Closing an energy window from both sides: 9 electrons in 7 orbitals of NiH₂(NH₃)₂⁺

NiH₂(NH₃)₂⁺, tetrahedral at the metal. Its heavy atoms lie in the xz plane. Bond lengths in Å: Ni–H2, Ni–H3 1.52. We keep 9 electrons in 7 localized ROHF/def2-SVP orbitals of the doublet, and freeze the other 40. Filled in the mean field: 1 = dxz(Ni), 2 = sp(N8), 3 = σ(Ni–H2), 4 = σ(Ni–H3). Half filled: 5 = d(Ni). Empty: 6 = σ*(H2–Ni–H3), 7 = σ*′(H2–Ni–H3).

H = Σ h_pq E_pq + ½ Σ (pq|rs)(E_pq E_rs − δ_qr E_ps), where E_pq = a_p†a_q + b_p†b_q, and a and b annihilate up and down electrons. Our bounds are for this finite model, defined by these rounded integrals, with h_pq = h_qp, (pq|rs) = (qp|rs) = (rs|pq) and all others zero. Repulsion integrals under 15 were replaced by their mean field. All energies are in millihartree.
h11 = −5504, h22 = −3498, h33 = −3800, h44 = −3800, h55 = −5303, h66 = −4153, h77 = −2574, h12 = 43, h23 = −35, h24 = −35, h25 = −236, h27 = 66, h34 = 436, h35 = 301, h36 = 831, h37 = 15, h45 = 301, h46 = −831, h47 = 15, h57 = −32
(11|11) = 1033, (11|22) = 340, (11|33) = 499, (11|44) = 499, (11|55) = 944, (11|66) = 658, (11|77) = 356, (22|22) = 692, (22|33) = 245, (22|44) = 245, (22|55) = 338, (22|66) = 276, (22|77) = 286, (33|33) = 553, (33|44) = 327, (33|55) = 486, (33|66) = 462, (33|77) = 329, (44|44) = 553, (44|55) = 486, (44|66) = 462, (44|77) = 329, (55|55) = 974, (55|66) = 638, (55|77) = 352, (66|66) = 556, (66|77) = 341, (77|77) = 301
(15|15) = 30, (16|16) = 21, (27|27) = 29, (34|34) = 25, (35|35) = 21, (36|36) = 130, (37|37) = 36, (45|45) = 21, (46|46) = 130, (47|47) = 36, (56|56) = 27, (67|67) = 40
(11|12) = 24, (11|25) = 55, (11|27) = −24, (11|34) = −113, (11|35) = −75, (11|36) = −210, (11|37) = −25, (11|45) = −75, (11|46) = 210, (11|47) = −25, (11|57) = 16, (22|12) = −25, (22|25) = −20, (22|27) = 80, (22|34) = −21, (22|35) = −15, (22|36) = −41, (22|45) = −15, (22|46) = 41, (33|25) = 22, (33|27) = −19, (33|34) = −29, (33|36) = 22, (33|37) = 57, (33|45) = −21, (33|46) = 99, (33|56) = 21, (33|67) = 54, (44|25) = 22, (44|27) = −19, (44|34) = −29, (44|35) = −21, (44|36) = −99, (44|46) = −22, (44|47) = 57, (44|56) = −21, (44|67) = −54, (55|12) = 21, (55|25) = 59, (55|27) = −23, (55|34) = −106, (55|35) = −79, (55|36) = −198, (55|37) = −23, (55|45) = −79, (55|46) = 198, (55|47) = −23, (55|57) = 17, (66|25) = 31, (66|27) = −21, (66|34) = −66, (66|35) = −37, (66|36) = −107, (66|45) = −37, (66|46) = 107, (66|57) = 17, (77|37) = 15, (77|47) = 15
(34|36) = 45, (34|46) = −45, (35|36) = 34, (35|46) = −19, (36|37) = 47, (36|45) = 19, (36|46) = −52, (36|67) = 32, (37|67) = 22, (45|46) = −34, (46|47) = −47, (46|67) = 32, (47|67) = −22

We want a narrow window on the energy E of the lowest doublet. Is the lower bound or the trial state more at fault? The variational 2-RDM (two-electron reduced density matrix) lower bound, or bootstrap, is a semidefinite program. Its unknowns are the one- and two-body moments (expectation values), and it minimizes ⟨H⟩ under conditions that the true state meets. The moments that it finds, the minimizer, need not be those of any state. They can be taken real, and averaged over spin rotations. For an open shell, averaging over rotations makes the program smaller but the bound weaker. We start with the sum rules ⟨N⟩ = 9, ⟨E_pq N⟩ = 9⟨E_pq⟩ and ⟨S²⟩ = ¾, and with ⟨O†O⟩ ≥ 0 for every O that removes two electrons (the P condition), adds two (Q) or moves one (G). At each step we try further conditions, going on to larger ones, up to a limit, if none gains much. We shortlist them by their results, and from that list keep the cheapest that gains at least half as much as the best. We then try some larger trial states, and take the smallest that would gain more than that condition did. As if full CI were out of reach, we allow at most 416 coefficients.

For orbital 1, say, α1 = a1†a1, β1 = b1†b1, α1′ = 1 − α1, n1 = E11, m1 = 2 − n1, q1 = n1 − 1, S1 is its spin, and z1, s1 and d1 project on zero, single and double occupation. A configuration lists the number of electrons in each orbital. The upper bound comes from a cheap configuration-interaction (CI) trial state, here CI in the configurations 2222100, 2220120, 2202120, 2211120, 2220111, 2202111 and 2211210, at −22747.638. Its main configurations, with their weights rounded down, are 2222100 88.6%, 2220120 3.5%, 2202120 3.5%, 2211120 3.1%, 2220111 0.54%, 2202111 0.54%. We start from the minimizer's likeliest configuration, and add others, now and later, in order of their gains in perturbation theory. Numbers are computed in floating point unless they are called proved. Proved bounds are rounded outwards. Unproved energies and gains can be off by 1 in their last digit, as we round them so that they add up. Working uses the printed numbers, an expectation value given without working uses the unrounded moments, and a 0 may be a small number rounded.

Step 1. P, Q and G give −22770.198, which leaves a gap of 22.560. We show a few of the moments, rounded, in units of 10⁻⁴. We mostly pick ones that differ a lot from the trial state's, or that a test below depends on.
moment | meaning | trial state | minimizer
d7 | σ*′(H2–Ni–H3) doubly occupied | 0 | 87
n6 | electrons in σ*(H2–Ni–H3) | 2160 | 2988
S5·S6 | spin correlation of d(Ni) and σ*(H2–Ni–H3) | 2 | 354
S5·S7 | spin correlation of d(Ni) and σ*′(H2–Ni–H3) | −2 | −80
S6·S7 | spin correlation of σ*(H2–Ni–H3) and σ*′(H2–Ni–H3) | −82 | −136
E63 | an electron from σ(Ni–H2) to σ*(H2–Ni–H3) | 0 | −227
E53E64 | electrons from σ(Ni–H2) to d(Ni) and from σ(Ni–H3) to σ*(H2–Ni–H3) | 337 | 1303
Against the trial state, the minimizer changes the terms of H that move no electrons by +38.17. Among the others, it saves most on moving two electrons from σ(Ni–H2) and σ(Ni–H3) to d(Ni) and σ*(H2–Ni–H3) (−7.34), then an electron from σ(Ni–H2) to σ*(H2–Ni–H3) (−6.97), then an electron from σ(Ni–H3) to σ*(H2–Ni–H3) (−6.97).

Erdahl's T1 condition is ⟨O†O + OO†⟩ ≥ 0 for any sum O of products of three annihilators. The three-body terms cancel. T2 is like T1, but for products of a creator followed by two annihilators. The negative eigenvalues of the whole T1 matrix, over spin orbitals, add up to −3297 in those units, with most weight on products of the orbitals 347 (13%), 367 (10%), 467 (10%) and 356 (7%). Those of T2 add up to −11731, led by 3†36 (4%), 4†46 (4%), 3†34 (4%) and 4†34 (4%).

To find the numbered tests, we scan thousands of simple inequalities at the minimizer, and pick a few that it breaks, favouring short ones with a large estimated gain.

(1) The spin of σ*′(H2–Ni–H3) can't pair fully with d(Ni) and σ*(H2–Ni–H3) at once. They have spin j ≤ 1, and its product with a spin ½ is at least −(j + 1)/2. So S7·(S5 + S6) ≥ −s7.
⟨s7 + S5·S7 + S6·S7⟩ = 108 + (−80) + (−136) = −108, which is impossible. The trial state gives 25.3. Mixing in 108/133.3 ≈ 81% of the trial state would repair it, so alone it can close at most that much of the gap.

(2) An odd number of electrons in σ*(H2–Ni–H3) leaves a net spin. With Y = n6 − 1 and T = S6 + 2 S7, Y + 2Tz is odd, so its square is at least 1, and averaging over rotations gives 3Y² + 4T² ≥ 3.
⟨Y²⟩ = ⟨1 − n6 + 2 d6⟩ = 10000 − 2988 + 2(1104) = 9220
⟨T²⟩ = ⟨¾ s6 + 3 s7 + 4 S6·S7⟩ = ¾(781) + 3(108) + 4(−136) ≈ 366
⟨3Y² + 4T² − 3⟩ = 3(9220) + 4(366) − 30000 = −876, which is impossible. The trial state gives 0.9.

Braces limit O to some orbitals. Three sets in braces give the orbitals for each of O's three factors. Doublet or quartet limits O to that spin.
A condition's cost is its number of Lagrange multipliers: one for an equation or inequality, and r(r + 1)/2 for each spin block with r rows, which makes 3724 for P, Q and G. Its least eigenvalue is that of its matrix at the current minimizer, in the moments' units, with a row for each distinct product of operators. Its gain is the rise in the bound when we add it and solve again.
To search for good orbitals for a type of condition, we estimate the gains of many choices, solve with up to three of the most promising, and list the best. Other candidates may just take the orbitals of a numbered test. In all we solve with 12 conditions, and list 7.
condition | cost | least eigenvalue | gain
(2) alone | 1 | – | 0.349
(1) alone | 1 | – | 0.219
(1) for every choice of orbitals | 105 | – | 0.279
quartet T2 on {4,5,7}†{3,6,7}{4,6,7} | 171 | −64 | 1.516
T1 on {7}{3,4,6,7}{4,5,6,7} | 192 | −53 | 2.546
quartet T2 on {3,4,6,7} | 300 | −95 | 2.238
T2 on {3,4,5,6,7}†{6}{3,4,7} | 585 | −311 | 2.855
We keep quartet T2 on {4,5,7}†{3,6,7}{4,6,7}, and the gap falls to 21.044.

We can also lower the upper bound. The trial state has 11 coefficients, one for each spin-adapted configuration, and we try some with more.
trial state | coefficients | fall in energy
the same CI with 2220210 and 2202210 added | 13 | 1.885
multireference CISD (up to two electrons moved from 2222100 or 2220120) | 221 | 9.685
CISDT (up to three electrons moved from 2222100) | 345 | 9.435
CI with at most three singly occupied orbitals | 385 | 9.098
We move to the same CI with 2220210 and 2202210 added, at −22749.523, and the gap falls to 19.159.

Step 2.
moment | meaning | trial state | minimizer
s5 | d(Ni) singly occupied | 9971 | 9682
q5n6 | excess electrons in d(Ni) times electrons in σ*(H2–Ni–H3) | 29 | 343
S5·S6 | spin correlation of d(Ni) and σ*(H2–Ni–H3) | 0 | 335
E65² | a pair from d(Ni) to σ*(H2–Ni–H3) | 0 | −309
E53E64 | electrons from σ(Ni–H2) to d(Ni) and from σ(Ni–H3) to σ*(H2–Ni–H3) | 278 | 1299

The negative eigenvalues of T1 add up to −2737, led by 347 (12%), 456 (9%), 356 (9%) and 466 (9%). Those of T2 add up to −10753, led by 6†56 (5%), 5†46 (4%), 5†36 (4%) and 3†36 (4%).

(3) An orbital that is empty or doubly occupied acts as a spin ½ (Anderson's pseudospin), which adding a pair flips. W = ¼[(n5 − 1)(n6 − 1) − (E56² + E65²)] is a product of the pseudospins of d(Ni) and σ*(H2–Ni–H3). It is ¼ or −¾ if neither is singly occupied, and otherwise 0. So W ≤ ¼(1 − s5).
⟨¼(1 − s5) − W⟩ = ⟨¼ + ¼ q5 − ¼ s5 − ¼ q5n6 + ½ E65²⟩ = 2500 + ¼(186) − ¼(9682) − ¼(343) + ½(−309) ≈ −114, which is impossible. The trial state gives 7.4.

(4) The spin of d(Ni) can couple to σ*(H2–Ni–H3) only while that holds one electron, and S5·S6 is −¾ in a singlet and ¼ in a triplet. So S5·S6 ≤ ¼ s6.
⟨¼ s6 − S5·S6⟩ = ¼(569) − 335 ≈ −193, which is impossible. The trial state gives 34. So alone it can close at most 193/227 ≈ 85% of the gap.

We can ask that a few orbitals have a positive reduced density matrix, with only the electron numbers and spins that the other orbitals can complete. Its higher moments are new unknowns, shared with any other condition on those orbitals. A density matrix has a row for each allowed state. Higher moments are chosen to make the least eigenvalue as large as possible, even where kept conditions share them.
We solve with 11 conditions, and list 7.
condition | cost | least eigenvalue | gain
(4) alone | 1 | – | 0.136
density matrix of {5,6} | 15 | −97 | 0.356
(4) for every choice of orbitals | 42 | – | 0.136
quartet T2 on {3,4,5,6} | 300 | −128 | 1.568
T2 on {3,4,5,6,7}†{6}{3,4,7} | 585 | −308 | 1.476
quartet T1 | 630 | −76 | 1.692
T2 on {3,4,5}†{3,4,6}{3,5,6} | 1074 | −319 | 2.833
We keep quartet T2 on {3,4,5,6}, and the gap falls to 17.591.

trial state | coefficients | fall in energy
the same CI with 2211111, 2221110 and 2212110 added | 22 | 2.250
CI with at most one singly occupied orbital | 105 | −25.922
CISD (up to two electrons moved from 2222100) | 141 | 5.679
multireference CISD (up to two electrons moved from 2222100, 2220120 or 2202120) | 277 | 7.913
We move to the same CI with 2211111, 2221110 and 2212110 added, at −22751.773, and the gap falls to 15.341.

Step 3.
moment | meaning | trial state | minimizer
d7 | σ*′(H2–Ni–H3) doubly occupied | 0 | 48
m1 | holes in dxz(Ni) | 0 | 298
s5 | d(Ni) singly occupied | 9968 | 9589
S5·S7 | spin correlation of d(Ni) and σ*′(H2–Ni–H3) | −2 | −153
E63E54 | electrons from σ(Ni–H2) to σ*(H2–Ni–H3) and from σ(Ni–H3) to d(Ni) | −289 | −935
Against the trial state, the minimizer changes the terms of H that move no electrons by +26.61. Among the others, it saves most on moving two electrons from σ(Ni–H2) and σ(Ni–H3) to d(Ni) and σ*(H2–Ni–H3) (−4.87), then a pair from dxz(Ni) to σ*(H2–Ni–H3) (−3.62), then an electron from σ(Ni–H3) to σ*(H2–Ni–H3) (−3.23).

The negative eigenvalues of T1 add up to −2346, led by 466 (9%), 366 (9%), 357 (8%) and 457 (8%). Those of T2 add up to −8935, led by 5†46 (4%), 5†36 (4%), 4†45 (3%) and 3†35 (3%).

(5) While σ*′(H2–Ni–H3) holds one electron, the other orbitals have spin 0 or 1, to make ½ in all. Then S7·S = ½(S² + S7² − (S − S7)²) is ¾ or −¼. So S7·S ≥ −¼ s7.
⟨S7·S⟩ = ⟨¾ s7 + S1·S7 + S2·S7 + S3·S7 + S4·S7 + S5·S7 + S6·S7⟩ = ¾(181) + (−5) + (−2) + (−20) + (−5) + (−153) + (−105) ≈ −154
⟨¼ s7 + S7·S⟩ = ¼(181) + (−154) ≈ −109, which is impossible. The trial state gives 27.8. So alone it can close at most 109/136.8 ≈ 80% of the gap.

(6) An odd number of electrons in d(Ni) leaves a net spin. With Y = q5 and T = S5 + 2 S7, Y + 2Tz is odd, so 3Y² + 4T² ≥ 3.
⟨Y²⟩ = ⟨1 − s5⟩ = 10000 − 9589 = 411
⟨T²⟩ = ⟨¾ s5 + 3 s7 + 4 S5·S7⟩ = ¾(9589) + 3(181) + 4(−153) ≈ 7123
⟨3Y² + 4T² − 3⟩ = 3(411) + 4(7123) − 30000 = −275, which is impossible. The trial state gives 1407. So alone it can close at most 275/1682 ≈ 16% of the gap.

We solve with 13 conditions, and list 8.
condition | cost | least eigenvalue | gain
(6) alone | 1 | – | 0.008
(5) alone | 1 | – | 0.275
(5) for every choice of orbitals | 7 | – | 0.299
T1 on {3,4,5,6,7} | 875 | −170 | 2.987
T2 on {3,4,5}†{3,4,6}{3,5,6} | 1074 | −277 | 1.600
T2 on {3,4,5}†{3,4,5}{3,4,5,6} | 1206 | −287 | 1.565
quartet T2 on {3,4,5,6,7} | 1275 | −42 | 1.272
quartet T2 on {1,3,4,5,6} | 1275 | −45 | 0.325
We keep T1 on {3,4,5,6,7}, and the gap falls to 12.354.

trial state | coefficients | fall in energy
the same CI with 2220102 and 2202102 added | 24 | 1.252
the same CI with 2220102, 2202102, 0222120, 2210220, 2201220, 2221200, 2212200 and 2022102 added | 30 | 3.968
multireference CISD (up to two electrons moved from 2222100 or 2220120) | 221 | 5.550
CI with at most three singly occupied orbitals | 385 | 4.963
We move to the same CI with 2220102, 2202102, 0222120, 2210220, 2201220, 2221200, 2212200 and 2022102 added, at −22755.741, and the gap falls to 8.386.

Step 4.
moment | meaning | trial state | minimizer
m1 | holes in dxz(Ni) | 19 | 338
n6n7 | electrons in σ*(H2–Ni–H3) times electrons in σ*′(H2–Ni–H3) | 122 | 286
S5·S6 | spin correlation of d(Ni) and σ*(H2–Ni–H3) | 5 | 112
E61² | a pair from dxz(Ni) to σ*(H2–Ni–H3) | −581 | −1906
E52n6 | an electron from sp(N8) to d(Ni), times electrons in σ*(H2–Ni–H3) | 0 | −339

The negative eigenvalues of T1 add up to −859, led by 466 (14%), 366 (13%), 357 (7%) and 457 (7%). Those of T2 add up to −6875, led by 1†46 (4%), 1†36 (4%), 5†46 (3%) and 5†36 (3%).

(7) This tests the amplitude for moving an electron from sp(N8) to d(Ni) with the T2 operators u = b6†a2a7, v = b6†a5a7 and w = b7†a2a6, writing (u,v) for ⟨u†v + vu†⟩.
(u,u) = ⟨α2β6′α7 + α2′β6α7′⟩ = ⟨½ n7 + ¼ m2n6 − ¼ m2n7 − ¼ n6n7 + ⅓ S2·S6 + ⅓ S2·S7 + ⅓ S6·S7⟩ = ½(231) + ¼(86) − ¼(95) − ¼(286) + ⅓(1) + ⅓(−1) + ⅓(−99) = 8.75
(v,v) = ⟨α5β6′α7 + α5′β6α7′⟩ = ⟨¼ n6 + ¼ n7 − ¼ q5n6 + ¼ q5n7 − ¼ n6n7 + ⅓ S5·S6 + ⅓ S5·S7 + ⅓ S6·S7⟩ = ¼(2727) + ¼(231) − ¼(392) + ¼(71) − ¼(286) + ⅓(112) + ⅓(−47) + ⅓(−99) ≈ 576
(w,w) = ⟨α2α6β7′ + α2′α6′β7⟩ = ⟨½ n6 − ¼ m2n6 + ¼ m2n7 − ¼ n6n7 + ⅓ S2·S6 + ⅓ S2·S7 + ⅓ S6·S7⟩ = ½(2727) − ¼(86) + ¼(95) − ¼(286) + ⅓(1) + ⅓(−1) + ⅓(−99) ≈ 1261
(u,v) = ⟨−a5†a2β6 + a5†a2α7⟩ = ⟨−⅓ E52n6 + ⅙ E52n7 − ⅙ E62E56 − ⅙ E72E57⟩ = −⅓(−339) + ⅙(62) − ⅙(135) − ⅙(−51) ≈ 109
(u,w) = ⟨−a7†b7†b6a6⟩ = ⟨−½ E76²⟩ = −½(137) = −68.5
(v,w) = 0
For O = 18u − 3v + w, (O,O) = 324(8.75) + 9(576) + 1261 − 108(109) + 36(−68.5) − 6(0) = −4958, which is impossible. The trial state gives 6440.

We solve with 28 conditions, and list 9. From a long list like this one we also drop some at random, but never the best of all.
condition | cost | least eigenvalue | gain
T2 on {6,7}†{2,5}{6,7} | 172 | −15 | 0.078
T1 on {4,7}{6,7}{1,2,3,5} | 484 | −21 | 0.057
density matrix of {3,4,5,6} | 847 | −3.6 | 2.174
density matrix of {2,5,6,7} | 847 | −1.2 | 0.573
T2 on {3,4,5}†{3,4,6}{3,5,6} | 1074 | −126 | 0.734
quartet T2 on {3,4,5,6,7} | 1275 | −15 | 0.458
all of T1 | 6958 | −100 | 1.754
T2 on {1,2,3,4,5,6}†{3,4,6}{3,4,5,6,7} | 9486 | −175 | 1.772
quartet T2 | 10878 | −61 | 1.759
We keep the density matrix of {3,4,5,6}, and the gap falls to 6.212.

trial state | coefficients | fall in energy
the same CI with 2200122, 2210121, 2201121 and 2211102 added | 37 | 1.069
multireference CISD (up to two electrons moved from 2222100 or 2220120) | 221 | 1.582
multireference CISD (up to two electrons moved from 2222100, 2220120 or 2202120) | 277 | 1.695
CISDT (up to three electrons moved from 2222100) | 345 | 1.332
The condition gained more, so the trial state stays.

Step 5.
moment | meaning | trial state | minimizer
m1 | holes in dxz(Ni) | 19 | 222
s5 | d(Ni) singly occupied | 9897 | 9718
m2n7 | holes in sp(N8) times electrons in σ*′(H2–Ni–H3) | 6 | 76
n6n7 | electrons in σ*(H2–Ni–H3) times electrons in σ*′(H2–Ni–H3) | 122 | 254
E61² | a pair from dxz(Ni) to σ*(H2–Ni–H3) | −581 | −1469
Against the trial state, the minimizer changes the terms of H that move no electrons by +14.05. Among the others, it saves most on moving a pair from dxz(Ni) to σ*(H2–Ni–H3) (−1.86), then an electron from σ(Ni–H3) to σ*(H2–Ni–H3) (−1.57), then an electron from σ(Ni–H2) to σ*(H2–Ni–H3) (−1.55).

The negative eigenvalues of T1 add up to −409, led by 366 (18%), 466 (18%), 237 (11%) and 247 (10%). Those of T2 add up to −2728, led by 6†27 (5%), 1†46 (4%), 1†36 (4%) and 7†67 (2%).

(8) This tests the amplitude for moving an electron from sp(N8) to d(Ni) with the T2 operators u = b6†b2a7, v = b6†b5a7 and w = b7†b2a6.
(u,u) = ⟨β2β6′α7 + β2′β6α7′⟩ = ⟨½ n7 + ¼ m2n6 − ¼ m2n7 − ¼ n6n7 − ⅓ S2·S6 − ⅓ S2·S7 + ⅓ S6·S7⟩ = 9
(v,v) = ⟨β5β6′α7 + β5′β6α7′⟩ = ⟨¼ n6 + ¼ n7 − ¼ q5n6 + ¼ q5n7 − ¼ n6n7 − ⅓ S5·S6 − ⅓ S5·S7 + ⅓ S6·S7⟩ = 530
(w,w) = ⟨β2α6β7′ + β2′α6′β7⟩ = ⟨½ n6 − ¼ m2n6 + ¼ m2n7 − ¼ n6n7 − ⅓ S2·S6 − ⅓ S2·S7 + ⅓ S6·S7⟩ = 1188
(u,v) = ⟨−b5†b2β6 + b5†b2α7⟩ = ⟨−⅙ E52n6 + ⅓ E52n7 + ⅙ E62E56 + ⅙ E72E57⟩ = 94
(u,w) = ⟨−a7†b7†b6a6⟩ = ⟨−½ E76²⟩ = −75
(v,w) = 0
For O = 14u − 2v + w, (O,O) = 196(9) + 4(530) + 1188 − 56(94) + 28(−75) − 4(0) = −2292, which is impossible. The trial state gives 3087.

T2′ extends T2 by letting each of its two squares add its own single annihilators, on any of the same orbitals, to O.
condition | cost | least eigenvalue | gain
(8) with any coefficients | 6 | −12 | 0.077
quartet T1 | 630 | −18 | 0.077
T1 on {3,4,6,7}{1,3,4,6,7}{1,2,4,5,6,7} | 4381 | −59 | 0.805
all of T1 | 6958 | −59 | 1.050
T2 on {1,3,4,5,6} | 9150 | −62 | 0.418
T2 on {1,2,3,4,5,6}†{3,4,6}{3,4,5,6,7} | 9486 | −39 | 0.285
quartet T2 | 10878 | −35 | 0.964
T2 on {2,3,4,5,6,7} | 27531 | −54 | 1.187
T2′ on {2,3,4,5,6,7}†{3,4,5,6,7}{2,3,4,5,6,7} | 28848 | −87 | 2.915
The last addition has cut the gain of T2 on {1,2,3,4,5,6}†{3,4,6}{3,4,5,6,7} from 1.772 to 0.285. We keep T2′ on {2,3,4,5,6,7}†{3,4,5,6,7}{2,3,4,5,6,7}, and the gap falls to 3.297.

trial state | coefficients | fall in energy
CI with a fixed number of electrons in each group of orbitals (3 in {1,5}, 2 in {2}, 2 in {3,6}, 2 in {4,7}) | 34 | −55.891
the same CI with 2200122, 2210121, 2201121, 2211102, 2220021, 2202021, 2220201 and 2202201 added | 41 | 1.215
multireference CISD (up to two electrons moved from 2222100, 2220120 or 2202120) | 277 | 1.695
CISDT (up to three electrons moved from 2222100) | 345 | 1.332
The condition gained more, so the trial state stays.

Step 6. The unit is now 10⁻⁵.
moment | meaning | trial state | minimizer
m1 | holes in dxz(Ni) | 194 | 1965
s5 | d(Ni) singly occupied | 98970 | 97501
E21 | an electron from dxz(Ni) to sp(N8) | 0 | −422
E61² | a pair from dxz(Ni) to σ*(H2–Ni–H3) | −5815 | −13332
E21q5 | an electron from dxz(Ni) to sp(N8), times excess electrons in d(Ni) | 0 | −413

The negative eigenvalues of T1 add up to −1120, led by 366 (32%), 466 (32%), 367 (7%) and 467 (7%). Those of T2 add up to −5727, led by 1†36 (7%), 1†46 (7%), 1†16 (5%) and 5†56 (3%).

(9) This tests the amplitude for moving an electron from dxz(Ni) to sp(N8) with the T2 operators u = b2†a2a5 and v = b1†a2a5.
(u,u) = ⟨α2β2′α5 + α2′β2α5′⟩ = ⟨½ m2 − z2 + ⅔ S2·S5⟩ = ½(207) − 42 + ⅔(−60) = 21.5
(v,v) = ⟨β1′α2α5 + β1α2′α5′⟩ = ⟨¼ m1 + ¼ m2 − ¼ m1m2 + ¼ m1q5 − ¼ m2q5 + ⅓ S1·S2 + ⅓ S1·S5 + ⅓ S2·S5⟩ = ¼(1965) + ¼(207) − ¼(113) + ¼(1612) − ¼(123) + ⅓(−11) + ⅓(83) + ⅓(−60) = 891
(u,v) = ⟨b2†b1α2′ − b2†b1α5⟩ = ⟨−⅓ E21 + ½ m2E21 − ⅓ E21q5 − ⅙ E51E25⟩ = −⅓(−422) + ½(−12) − ⅓(−413) − ⅙(408) ≈ 204
For O = 4u − v, (O,O) = 16(21.5) + 891 − 8(204) = −397, which is impossible. The trial state gives 56.

condition | cost | least eigenvalue | gain
(9) with any coefficients | 3 | −24 | 0.014
T2 on {1,2}†{2}{5} | 13 | −24 | 0.014
quartet T2 on {1,2,3,4}†{1,3,4,5,6,7}{2,3,4,5,6,7} | 3570 | −35 | 0.078
T2 on {1,3,4,5,6} | 9150 | −417 | 0.255
quartet T2 | 10878 | −137 | 0.140
T2 on {2,3,4,5,6,7} | 27531 | 0 | 0.000
T2 on {1,2,3,4,5,6,7}†{1,2,3,4,6}{1,3,4,5,6} | 34006 | −522 | 0.522
We keep T2 on {1,2,3,4,5,6,7}†{1,2,3,4,6}{1,3,4,5,6}, and the gap falls to 2.775.

trial state | coefficients | fall in energy
the same CI with 2200122, 2210121, 2201121 and 2211102 added | 37 | 1.069
the same CI with 2200122, 2210121, 2201121, 2211102, 2220021, 2202021, 2220201 and 2202201 added | 41 | 1.215
multireference CISD (up to two electrons moved from 2222100 or 2220120) | 221 | 1.582
CI with at most three singly occupied orbitals | 385 | 0.995
We move to the same CI with 2200122, 2210121, 2201121 and 2211102 added, at −22756.810, and the gap falls to 1.706.

We stop here, as the conditions' gains have become small next to their total so far.

These six additions cost 65047. Leaving out each addition in turn would lose 0.000, 0.000, 0.018, 0.110, 2.234 and 0.522. So quartet T2 on {3,4,5,6}, for one, could now be dropped. For comparison, with the last trial state, P, Q and G would leave 5.903 with all of T1 at a cost of 6958, or 1.321 with all of T2′ at a cost of 74781.

For the member of the multiplet with Sz = S, which S₊ annihilates, instead of the average over rotations, P, Q and G alone would cost 10675 and leave an energy gap of 6.027.

For the conditions that we kept, the Lagrange multipliers write H as a constant plus terms with nonnegative expectation values (a sum-of-squares certificate, too long to print). Rounding them and the trial state, checking in exact arithmetic and rounding the result outwards proves −22758.517 ≤ E ≤ −22756.809.
Evaluating the certificate in the trial state shows where the remaining gap is, rounded so as to add up: 0.021 in P, 0.195 in Q, 0.143 in G, 0.079 in T1 on {3,4,5,6,7}, 0.108 in the density matrix of {3,4,5,6}, 0.885 in T2′ on {2,3,4,5,6,7}†{3,4,5,6,7}{2,3,4,5,6,7} and 0.275 in T2 on {1,2,3,4,5,6,7}†{1,2,3,4,6}{1,3,4,5,6}. The other conditions have under 0.001 each. Full CI, which is affordable here, gives −22757.521, so 0.711 of the gap is the trial state's own error.